Two electrons and a fixed charge of 1.5: bounding the mean distance from the nucleus from both sides by a moment bootstrap

Electrons 1 and 2 move around a fixed nucleus of charge 1.5. Their distances from it are a and b, and from each other u, and ∇ acts on the coordinates of both. E is the ground-state energy. In atomic units
  H = −∇²/2 + V, with V = −3/(2a) − 3/(2b) + 1/u.
Take it as known from a trial state that E ≤ −1.4652. The trial state's other means are not bounds, however. The task is to bound the mean distance from the nucleus in the exact state, without a basis set.

Use Hylleraas's coordinates s = a + b, t = a − b and u. Let p = ab, and let c = (a² + b² − u²)/(2ab) be the cosine of the angle at the nucleus. So V = 1/u − 3s/(2p), and the configurations are |t| ≤ u ≤ s. The lowest state is unique and has no nodes, so it is a function of s, t and u that is even in t. With Δ = ∇²,
  |∇s|² = 2, |∇t|² = 2, |∇u|² = 2, ∇s·∇t = 0, ∇s·∇u = s(1 − c)/u, ∇t·∇u = t(1 + c)/u, Δs = 2s/p, Δt = −2t/p, Δu = 4/u.
The quantity to bound is the mean of O = s/2. In the trial state, which comes from a large variational calculation, this mean is about 1.36 (computed).

Let ψ be the lowest state, ⟨X⟩ the mean of X with weight |ψ|², and g = ∇ ln ψ. For any function f, ⟨f(H − E)⟩ = 0, which after integrating by parts reads
  ⟨f|g|²/2 + f(V − E) − Δf/4⟩ = 0.
For any vector field Y, integrating by parts gives
  ⟨Y·g + div Y/2⟩ = 0,
where div(h∇v) = ∇h·∇v + hΔv. Here Y and ∇f must stay bounded near the charges, have no jumps, and grow at most like a power, so that no boundary term is left. The bootstrap keeps a few of these identities, forgets that they come from a wave function, and allows any probability distribution of the configuration and of g that satisfies them. The bound is the most extreme mean of any allowed distribution. An identity that this distribution already satisfies can't improve it alone. One that it violates may not either, if other distributions tie with it. To prove a bound, add the identities with multipliers, so that f and Y become sums, and κ multiplies the virial theorem, ⟨|g|²/2 − V′/2⟩ = 0, where V′ is the derivative of V with respect to a dilation, which multiplies each term by its degree in length. Completing the square in g gives
  ⟨f(V − E) − κV′/2 − Δf/4 + div Y/2 − |Y|²/(2(f + κ))⟩ ≤ 0, provided that f ≥ 0 and f + κ ≥ 0.
As f ≥ 0, this stays true with E raised to −1.4652. Call the function in these brackets U. Then if O + U ≥ C everywhere, ⟨O⟩ ≥ C, and if O − U ≤ C everywhere, ⟨O⟩ ≤ C. “Proved” means that this was verified rigorously for all configurations by Bernstein subdivision. Proved bounds are rounded outwards. Limits are for ε → 0⁺, and a vanishing probability can still add to a mean that is large there. The distributions are rounded, so they meet even the kept identities only to within about 3% of their terms.

Each round scans a list of 25 simple identities for single additions, taking each f with its matching Y. It also looks for groups, by adding all the identities up to some degree and, if they gain, dropping the least useful in turn. It sets aside additions that gain too little, are numerically doubtful, or would bring more than 8 new identities or 18 in all. Of the rest it keeps the one with the largest estimate of ln(old gap/new gap)/(n + 1), even if another has a better bound. Here n is the number of identities added, and the gap is to the trial state's mean of O. Any other additions shown are picked afterwards, and only if their bounds are worse and don't nearly tie. The tests on the distributions also come afterwards, and play no part in the choice.

First the lower bound. Start with (1) and (2):
  (1) f = 1: ⟨|g|²⟩/2 + ⟨1/u⟩ − 3⟨s/p⟩/2 − E = 0.
  (2) Y = ∇s: ⟨∇s·g⟩ + ⟨s/p⟩ = 0.
With f = 0.6 and Y = ∇s, ⟨O⟩ ≥ 0.62 is proved.

Round 1. Some of the candidate identities:
  (3) f = s: ⟨s|g|²⟩/2 + ⟨s/u⟩ − ⟨s/p⟩/2 − 3⟨s²/p⟩/2 − E⟨s⟩ = 0.
  (4) Y = s∇s: ⟨s∇s·g⟩ + 1 + ⟨s²/p⟩ = 0.
  (5) The virial theorem, from ⟨[H, G]⟩ = 0 for the generator G of dilations: ⟨|g|²⟩/2 + ⟨1/u⟩/2 − 3⟨s/p⟩/4 = 0.
  (6) f = su: ⟨su|g|²⟩/2 + ⟨s(c − 3)/u⟩/2 + ⟨s⟩ − ⟨su/p⟩/2 − 3⟨s²u/p⟩/2 − E⟨su⟩ = 0.
  (7) Y = su∇s: ⟨su∇s·g⟩ + ⟨s²(1 − c)/u⟩/2 + ⟨u⟩ + ⟨s²u/p⟩ = 0.
  (8) Y = ∇u: ⟨∇u·g⟩ + 2⟨1/u⟩ = 0.
Adding identities to those kept so far would give (computed):
  (6) and (7): no gain (meaning under about 1% of what is left to gain)
  (8): ⟨O⟩ ≥ 0.81
  (5): ⟨O⟩ ≥ 0.80
  (3), (4), (5) and (8): ⟨O⟩ ≥ 1.11
Keep (3), (4), (5) and (8). Leaving one of them out would give, for example (computed):
  (3), (4) and (5) alone: ⟨O⟩ ≥ 0.92
  (3), (4) and (8) alone: ⟨O⟩ ≥ 0.89
With f = 0.01 + 0.354s, Y = (0.9 + 0.6s)∇s − 0.18∇u and κ = 0.9, ⟨O⟩ ≥ 1.1 is proved.
One more round was tried, but did not end in a better proved bound.

Now the upper bound. Start with (1) and (2).
No bound is found with these alone, so the search first adds (3), (9), (10) and (11):
  (9) f = u: ⟨u|g|²⟩/2 − ⟨1/u⟩ + 1 − 3⟨su/p⟩/2 − E⟨u⟩ = 0.
  (10) Y = u∇s: ⟨u∇s·g⟩ + ⟨s(1 − c)/u⟩/2 + ⟨su/p⟩ = 0.
  (11) Y = t∇t: ⟨t∇t·g⟩ + 1 − ⟨t²/p⟩ = 0.
With f = 1.6 + 0.35s + 1.31u and Y = (3 + 1.4u)∇s − 1.1t∇t, ⟨O⟩ ≤ 2.2 is proved.
The allowed distribution with the largest ⟨O⟩ is about this one (computed), which no wave function has:
  probability 0.74 at s = 4.96, t = 3.72, u = 3.72 (in line on the same side of the nucleus), with g = −∇s + 0.498∇t
  probability 0.26 at s = 1.36, t = 0, u = 1.36 (in line on opposite sides of the nucleus), with g = −1.27∇s
  probability 0.33ε² at s = 1/ε² + 1/ε, t = 0, u = 1/ε (both far away, in the same direction from the nucleus), with g = 0
  probability 0.013ε at s = 1/ε + 4, t = 1/ε, u = 1/ε + 2 (electron 1 far away, 90° apart as seen from the nucleus), with g = −0.843∇s + 0.663∇t

Round 1. Some of the candidate identities, tested on this distribution with E = −1.4652:
  (5) as above.
    Here the left side is 1.34 + 0.20 − 1.60 ≈ −0.06.
  (12) f = t²: ⟨t²|g|²⟩/2 − 1 + ⟨t²/u⟩ + ⟨t²/p⟩ − 3⟨st²/p⟩/2 − E⟨t²⟩ = 0.
    Here the left side tends to +∞.
  (13) Y = st∇t: ⟨st∇t·g⟩ + ⟨s⟩ − ⟨st²/p⟩ = 0.
    Here the left side tends to +∞.
  (14) f = s²: ⟨s²|g|²⟩/2 − 1 + ⟨s²/u⟩ − ⟨s²/p⟩ − 3⟨s³/p⟩/2 − E⟨s²⟩ = 0.
    Here the left side tends to +∞.
  (15) Y = u∇u: ⟨u∇u·g⟩ + 3 = 0.
    Here the left side is 1.84 + 3.00 ≈ 4.84.
  (16) Y = t²∇s: ⟨t²∇s·g⟩ + ⟨st²/p⟩ = 0.
    Here the left side tends to −∞.
  (17) Y = s∇u: ⟨s∇u·g⟩ + ⟨s(5 − c)/u⟩/2 = 0.
    Here the left side is 2.76 + 2.75 ≈ 5.51.
Adding identities to those kept so far would give (computed):
  (5): ⟨O⟩ ≤ 2.16
  (15): ⟨O⟩ ≤ 2.10
  (17): ⟨O⟩ ≤ 2.09
  (12), (13), (14) and (16): ⟨O⟩ ≤ 1.53
Keep (12), (13), (14) and (16). Leaving one of them out would give, for example (computed):
  (12), (13) and (14) alone: ⟨O⟩ ≤ 2.13
  (12), (14) and (16) alone: ⟨O⟩ ≤ 2.13
With f = 0.696 + 0.13s + 0.69u + 0.014s² + 0.246t² and Y = (1.11 + 0.78u + 0.3t²)∇s + (−0.22t − 0.09st)∇t, ⟨O⟩ ≤ 1.54 is proved.
The allowed distribution with the largest ⟨O⟩ is about this one (computed), which no wave function has:
  probability 0.688 at s = 2.45, t = 0.02, u = 2.45 (in line on opposite sides of the nucleus), with g = −1.08∇s + 0.0032∇t
  probability 0.28 at s = 4.84, t = 2.89, u = 2.89 (in line on the same side of the nucleus), with g = −1.03∇s + 0.332∇t
  probability 0.032 at s = 0.73, t = 0.6, u = 0.6 (in line on the same side of the nucleus), with g = −1.3∇s + 0.13∇t
  probability 0.41ε² at s = 1/ε + 50, t = 1/ε, u = 1/ε + 50 (electron 1 far away, in line on opposite sides of the nucleus), with g = −1.15∇s + 0.346∇t
  probability 0.16ε² at s = ε + ε², t = 0, u = ε² (both at the nucleus, in the same direction from the nucleus), with g = −1.59∇s
  probability 0.075ε at s = 4.2 + ε, t = 4.2, u = 4.2 (electron 2 at the nucleus, in line on the same side of the nucleus), with g = −1.11∇s + 0.29∇t

Round 2. Some of the candidate identities, tested on this distribution with E = −1.4652:
  (8) as above.
    Here the left side is −1.29 + 1.18 ≈ −0.11.
  (15) as above.
    Here the left side is −3.10 + 3.00 ≈ −0.10.
  (4) as above.
    Here the left side is −6.49 + 1.00 + 5.52 ≈ 0.03.
  (5) as above.
    Here the left side is 1.19 + 0.30 − 1.63 ≈ −0.14.
Adding identities to those kept so far would give (computed):
  (8): ⟨O⟩ ≤ 1.528
  (15): no gain
  (4): no gain
  (5): ⟨O⟩ ≤ 1.490
Keep (5). With f = 0.82 + 0.06s + 0.564u + 0.025s² + 0.26t², Y = (0.9 + 0.59u + 0.33t²)∇s + (−0.1t − 0.1st)∇t and κ = −0.5, ⟨O⟩ ≤ 1.497 is proved.

Round 3. Some of the candidate identities:
  (18) f = u²: ⟨u²|g|²⟩/2 − 3 + ⟨u⟩ − 3⟨su²/p⟩/2 − E⟨u²⟩ = 0.
  (19) Y = u²∇s: ⟨u²∇s·g⟩ + ⟨s(1 − c)⟩ + ⟨su²/p⟩ = 0.
Adding identities to those kept so far would give (computed):
  (15): ⟨O⟩ ≤ 1.488
  (18) and (19): ⟨O⟩ ≤ 1.483
  (6), (7), (8), (15) and (17): ⟨O⟩ ≤ 1.429
  (17): no gain
Keep (6), (7), (8), (15) and (17). Leaving one of them out would give, for example (computed):
  (6), (8), (15) and (17) alone: ⟨O⟩ ≤ 1.470
  (7), (8), (15) and (17) alone: ⟨O⟩ ≤ 1.465
With f = 0.283 + 0.08s − 0.115u + 0.014s² + 0.286su + 0.1224t², Y = (0.43 − 0.12u + 0.36su + 0.13t²)∇s + (−0.1t − 0.144st)∇t + (−0.18 + 0.1s − 0.008u)∇u and κ = −0.05, ⟨O⟩ ≤ 1.431 is proved.
The allowed distribution with the largest ⟨O⟩ is about this one (computed), which no wave function has:
  probability 0.64 at s = 2.8, t = 1.06, u = 2.46 (118° apart as seen from the nucleus), with g = −1.15∇s + 0.22∇t − 0.034∇u
  probability 0.33 at s = 3.22, t = 1.49, u = 1.73 (36° apart as seen from the nucleus), with g = −1.09∇s + 0.365∇t − 0.056∇u
  probability 0.03 at s = 0.36, t = 0.23, u = 0.23 (in line on the same side of the nucleus), with g = −1.64∇s + 0.13∇t + 0.546∇u
  probability 0.92ε² at s = 1.2/ε, t = 1/ε, u = 1/ε (both far away, in line on the same side of the nucleus), with g = −1.16∇s + 0.356∇t
  probability 0.091ε at s = 4.1 + ε, t = 4.1, u = 4.1 (electron 2 at the nucleus, in line on the same side of the nucleus), with g = −1.14∇s + 0.394∇t − 0.027∇u
  probability 0.0055ε² at s = 1.2/ε, t = 1/ε, u = 1.2/ε (both far away, in line on opposite sides of the nucleus), with g = −1.17∇s + 0.31∇t

Round 4. Some of the candidate identities, tested on this distribution with E = −1.4652:
  (19) as above.
    Here the left side is −13.5 + 2.8 + 11.1 ≈ 0.4.
  (18) as above.
    Here the left side is 8.2 − 3.0 + 2.2 − 16.7 + 8.5 ≈ −0.8.
  (20) Y = tu∇t: ⟨tu∇t·g⟩ + ⟨t²(1 + c)/u⟩/2 + ⟨u⟩ − ⟨t²u/p⟩ = 0.
    Here the left side is 1.93 + 0.47 + 2.15 − 4.75 ≈ −0.20.
  (21) Y = su∇u: ⟨su∇u·g⟩ + ⟨s(7 − c)⟩/2 = 0.
    Here the left side is −7.6 + 10.0 ≈ 2.4.
  (22) Y = u²∇u: ⟨u²∇u·g⟩ + 4⟨u⟩ = 0.
    Here the left side is −6.80 + 8.61 ≈ 1.81.
  (23) Y = t²∇u: ⟨t²∇u·g⟩ + ⟨t²(3 + c)/u⟩ = 0.
    Here the left side is −0.70 + 2.38 ≈ 1.68.
Adding identities to those kept so far would give (computed):
  (20): ⟨O⟩ ≤ 1.424
  (21): no gain
  (22): no gain
  (23): no gain
  (18) and (19): ⟨O⟩ ≤ 1.416
Keep (18) and (19). Leaving one of them out would give, for example (computed):
  (19) alone: ⟨O⟩ ≤ 1.427
  (18) alone: ⟨O⟩ ≤ 1.424
With f = 0.432 + 0.08s − 0.086u + 0.005s² + 0.337su + 0.1504t² − 0.09u², Y = (0.64 − 0.08u + 0.4su + 0.167t² − 0.1u²)∇s + (−0.09t − 0.137st)∇t + (−0.23 + 0.12s − 0.07u)∇u and κ = −0.08, ⟨O⟩ ≤ 1.419 is proved.

Together, 1.1 ≤ ⟨O⟩ ≤ 1.419.